Quenched free energy of a disordered three-state Potts chain in fields

Each site of an infinite chain has one of three colours. A step adds a site, with weight u, v or w for its colour, times x if it repeats the last one. Steps are independently of type A with u = 4 or B with u = 2, equally likely, and x = 4, v = 1 and w = 2 throughout. Bound γ = lim ⟨ln Z⟩/N = −βf per step.

Bounds are rounded outwards (lower ones down, upper ones up), as are the least and greatest ratios below. Gaps come from the printed numbers.

The state is the last colour. From the old state (row) to the new (column), the transfer matrices are A = [16 1 2; 4 4 2; 4 1 8] and B = [8 1 2; 2 4 2; 2 1 8].

By Jensen, averaging Z itself bounds γ from above: (1/2)A + (1/2)B = [12 1 2; 3 4 2; 3 1 8] has the characteristic polynomial λ³ − 24λ² + 165λ − 324 and top eigenvalue 13.6527, so γ ≤ 2.6140. Multiplying each type's matrix by some c > 0 only adds ⟨ln c⟩ to γ, but can improve this annealed bound (Morita). Annealing shifts the types' frequencies to 0.627 and 0.373, and c = (3, 5) counters that. It gives [44 4 8; 11 16 8; 11 4 32], with eigenvalue 51.2119, and subtracting (1/2) ln 3 + (1/2) ln 5 leaves γ ≤ 2.5820. Such weights on runs of 2, 3 and 4 steps give 2.581850, 2.5818302 and 2.5818252. From below, ln Z is convex in the entries' logarithms, so each entry may be replaced by its geometric mean: [11.3137 1 2; 2.82843 4 2; 2.82843 1 8] has eigenvalue 13.0652, and γ ≥ 2.5699.

End the product of matrices with the column e = (2, 1, 1), which doesn't change γ. A step M after the k steps W multiplies Z by a weighted mean of the ratios of WMe's components to We's, whatever came earlier. So the mean logarithms of the least and greatest ratio bound γ.
k = 0: Ae = (35, 14, 17): 14 to 35/2; Be = (19, 10, 13): 19/2 to 13. So (1/2) ln 14 + (1/2) ln(19/2) ≤ γ ≤ (1/2) ln(35/2) + (1/2) ln 13, or 2.445 ≤ γ ≤ 2.714.
k = 1: AAe = (608, 230, 290): 115/7 to 608/35; ABe = (340, 142, 190): 68/7 to 190/17; BAe = (328, 160, 220): 16 to 328/19; BBe = (188, 104, 152): 188/19 to 152/13. So (1/4) ln(115/7) + (1/4) ln(68/7) + (1/4) ln 16 + (1/4) ln(188/19) ≤ γ ≤ (1/4) ln(608/35) + (1/4) ln(190/17) + (1/4) ln(328/19) + (1/4) ln(152/13), or 2.534 ≤ γ ≤ 2.645.
k = 2: AAAe = (10538, 3932, 4982): 17.095 to 17.333; AABe = (5962, 2308, 3022): 9.805 to 10.421; ABAe = (5848, 2392, 3232): 1196/71 to 86/5; ABBe = (3416, 1472, 2072): 854/85 to 1036/95; BAAe = (5674, 2716, 3766): 679/40 to 17.299; BABe = (3242, 1628, 2342): 9.884 to 10.646; BBAe = (3224, 1736, 2576): 217/13 to 806/47; BBBe = (1912, 1096, 1696): 478/47 to 212/19. The unrounded ratios give 2.563 ≤ γ ≤ 2.613.
k = 3: AAAAe = (182504, 67844, 85940): 17.250 to 17.319; AAABe = (103744, 39124, 50332): 9.844 to 10.103; AABAe = (102424, 39424, 51640): 17.081 to 17.180; AABBe = (60272, 23696, 31712): 10.109 to 10.494; ABAAe = (101032, 41092, 55540): 17.178 to 17.277; ABABe = (58184, 24164, 33332): 9.949 to 10.314; ABBAe = (58472, 24992, 35240): 781/46 to 17.118; ABBBe = (35080, 15424, 22312): 10.269 to 10.769; BAAAe = (98200, 46768, 64864): 17.219 to 17.308; BAABe = (56048, 27200, 38408): 9.878 to 10.199; BABAe = (55640, 27728, 39944): 17.031 to 17.163; BABBe = (32944, 16864, 24880): 10.161 to 10.624; BBAAe = (55640, 29744, 44192): 17.133 to 535/31; BBABe = (32248, 17680, 26848): 10.002 to 10.423; BBBAe = (32680, 18544, 28792): 16.919 to 17.093; BBBBe = (19784, 11600, 18488): 10.347 to 10.901. The unrounded ratios give 2.574 ≤ γ ≤ 2.598.

Gaps are relative to the plain annealed bound's excess over the last row's midpoint, 0.0322.
k | sequences | γ ≥ | γ ≤ | gap | time
3 | 16 | 2.574 | 2.598 | 75% | <0.01 s
4 | 32 | 2.578 | 2.590 | 37% | <0.01 s
5 | 64 | 2.5799 | 2.5859 | 19% | <0.01 s
6 | 128 | 2.5808 | 2.5840 | 9.9% | <0.01 s
7 | 256 | 2.5813 | 2.5830 | 5.3% | <0.01 s
8 | 512 | 2.58155 | 2.58239 | 2.6% | <0.01 s
10 | 2,048 | 2.58175 | 2.58198 | 0.71% | 0.01 s
12 | 8,192 | 2.581804 | 2.581863 | 0.18% | 0.06 s
14 | 32,768 | 2.581818 | 2.581834 | 0.050% | 0.2 s
16 | 131,072 | 2.5818220 | 2.5818262 | 0.013% | 0.9 s
18 | 524,288 | 2.5818229 | 2.5818242 | 0.0040% | 3 s

The periodic chain AB = [134 22 50; 44 22 32; 50 16 74] grows at 2.5739 per step, below γ. Long pure stretches, with eigenvalues 17.3101 and 7 + √13, give 2.6063, above γ.